Bounds on the spread of a 10a′ hole in HSAl

HSAl lies in the yz plane, with z pointing from S to Al and H on the +y side. It has S–H = 1.36 Å, S–Al = 2.27 Å and ∠HSAl = 90°. Ĥ is the Coulomb Hamiltonian of 8 electrons (22 more are frozen) in 8 orbitals: 10a′² 11a′² 3a″² 12a′² of Hartree–Fock (RHF) in cc-pVDZ, and the 4 virtual combinations closest to the STO-3G space. Its rounded integrals define a finite-basis problem, not the continuum one. Energies are in eV, with totals counted from E(RHF) = −640.059 Eh. The Fock levels are 10a′ −14.52 (56% on S), 11a′ −12.76 (63% on S), 3a″ −10.08 (94% on S), 12a′ −8.34 (72% on Al), 13a′ 4.62 (98% on Al), 4a″ 4.87 (94% on Al), 14a′ 9.68 (68% on Al) and 15a′ 11.32 (49% on S). Percentages are uncertified weights of orbitals on atoms and, below, of vectors in excitations i → a of the RHF determinant (only the largest are listed).

ψ is the lowest of 924 ¹A′ states (in Cs). An electron is suddenly removed from 10a′. Bound the probability F(t) that the ion is left less than t above ψ, from k Lanczos steps on the normalized hole state. Their diagonal and off-diagonal elements a_k and b_k are fixed by its first 2k energy moments (ψ comes from an untimed, verified diagonalization). Bounds are rounded outwards. Widths are taken from the printed bounds; other table entries, intermediate steps and diagnostics use unrounded values.

The 10a′ spin orbital has occupation 0.9888, and its hole spreads over 1204 ²A′ states with mean a₁ = 14.872, against Koopmans' 14.52. The variance, b₁² = 2.752², is 45% 10a′ 12a′ → 14a′, 17% 10a′ 3a″ → 4a″ and 7.3% 10a′ 12a′ → 15a′. By Cantelli, F(11) ≤ 2.752²/(2.752² + 3.872²) ≈ 0.336 and F(23) ≥ 8.128²/(2.752² + 8.128²) ≈ 0.897.

With a₂ = 27.536 and b₂ = 6.552, the orthonormal polynomials at t = 17 are p₁ = 2.128/2.752 = 0.7733 and p₂ = (−10.536×0.7733 − 2.752)/6.552 = −1.6635. So a line at 17 can hold at most 1/(1 + 0.7733² + 1.6635²) ≈ 0.230. It does so when the Lanczos matrix is extended to 3×3 with the diagonal element 17 − 6.552×0.7733/(−1.6635) ≈ 20.0, which gives the rounded weights 0.7509 at 13.8, 0.2291 at 17 and 0.0200 at 31.7. By the Chebyshev–Markov–Stieltjes inequalities, its weight below t, without and with that line, encloses the true one: F(17) is in [0.750, 0.981]. No gap is needed.

The chain goes on with (a, b) = (38.4, 12.6), (42.3, 18.4), …, and 32 steps take 67 ms. The table bounds F(t), and its last row the most that any cell of a fine partition of the energy axis can hold:
t | k = 1 | k = 2 | k = 4 | k = 8 | k = 16 | k = 32
11 | [0, 0.336] | [0, 0.079] | [0, 0.009] | [0, 0.002] | [0, 0.001] | [0, 0.001]
13 | [0, 0.684] | [0, 0.378] | [0, 0.093] | [0, 0.039] | [0, 0.025] | [0.001, 0.004]
14 | [0, 0.909] | [0, 0.866] | [0, 0.758] | [0, 0.705] | [0, 0.651] | [0.001, 0.572]
15 | [0.002, 1] | [0.182, 0.976] | [0.632, 0.951] | [0.725, 0.944] | [0.785, 0.938] | [0.868, 0.933]
16 | [0.143, 1] | [0.573, 0.979] | [0.842, 0.954] | [0.863, 0.949] | [0.894, 0.941] | [0.925, 0.935]
17 | [0.373, 1] | [0.750, 0.981] | [0.889, 0.956] | [0.898, 0.953] | [0.916, 0.945] | [0.930, 0.936]
19 | [0.692, 1] | [0.871, 0.984] | [0.916, 0.965] | [0.924, 0.959] | [0.930, 0.955] | [0.933, 0.949]
23 | [0.897, 1] | [0.930, 0.994] | [0.934, 0.990] | [0.941, 0.981] | [0.949, 0.970] | [0.954, 0.961]
any one line | ≤ 1 | ≤ 0.97 | ≤ 0.95 | ≤ 0.93 | ≤ 0.91 | ≤ 0.72

Diagonalization (uncertified) finds the main lines 0.68 at 14.05 (64% 10a′ hole), 0.25 at 14.64 (53% 3a″ 12a′ → 4a″), 0.016 at 19.49 (47% 12a′² → 14a′) and 0.0069 at 25.45 (24% 10a′ 12a′ → 14a′). The widest interval left, at t = 14, is 0.05 eV from the line at 14.05. By k = 32, at least 28% of the 10a′ hole is provably outside its strongest line.

For each hole, the same bounds on F at a window's two ends bound the weight in it:
hole | occupation | a₁ | b₁ | k | heaviest Ritz line | window | weight in it
10a′ | 0.989 | 14.87 | 2.75 | 32 | 0.534 at 13.99 | 12 to 16 | [0.924, 0.935]
11a′ | 0.988 | 13.04 | 3.09 | 32 | 0.850 at 12.08 | 10 to 14 | [0.850, 0.880]
3a″ | 0.997 | 10.18 | 3.32 | 32 | 0.946 at 9.43 | 7 to 11 | [0.945, 0.946]
12a′ | 0.976 | 8.70 | 2.82 | 32 | 0.966 at 8.21 | 6 to 10 | [0.966, 0.967]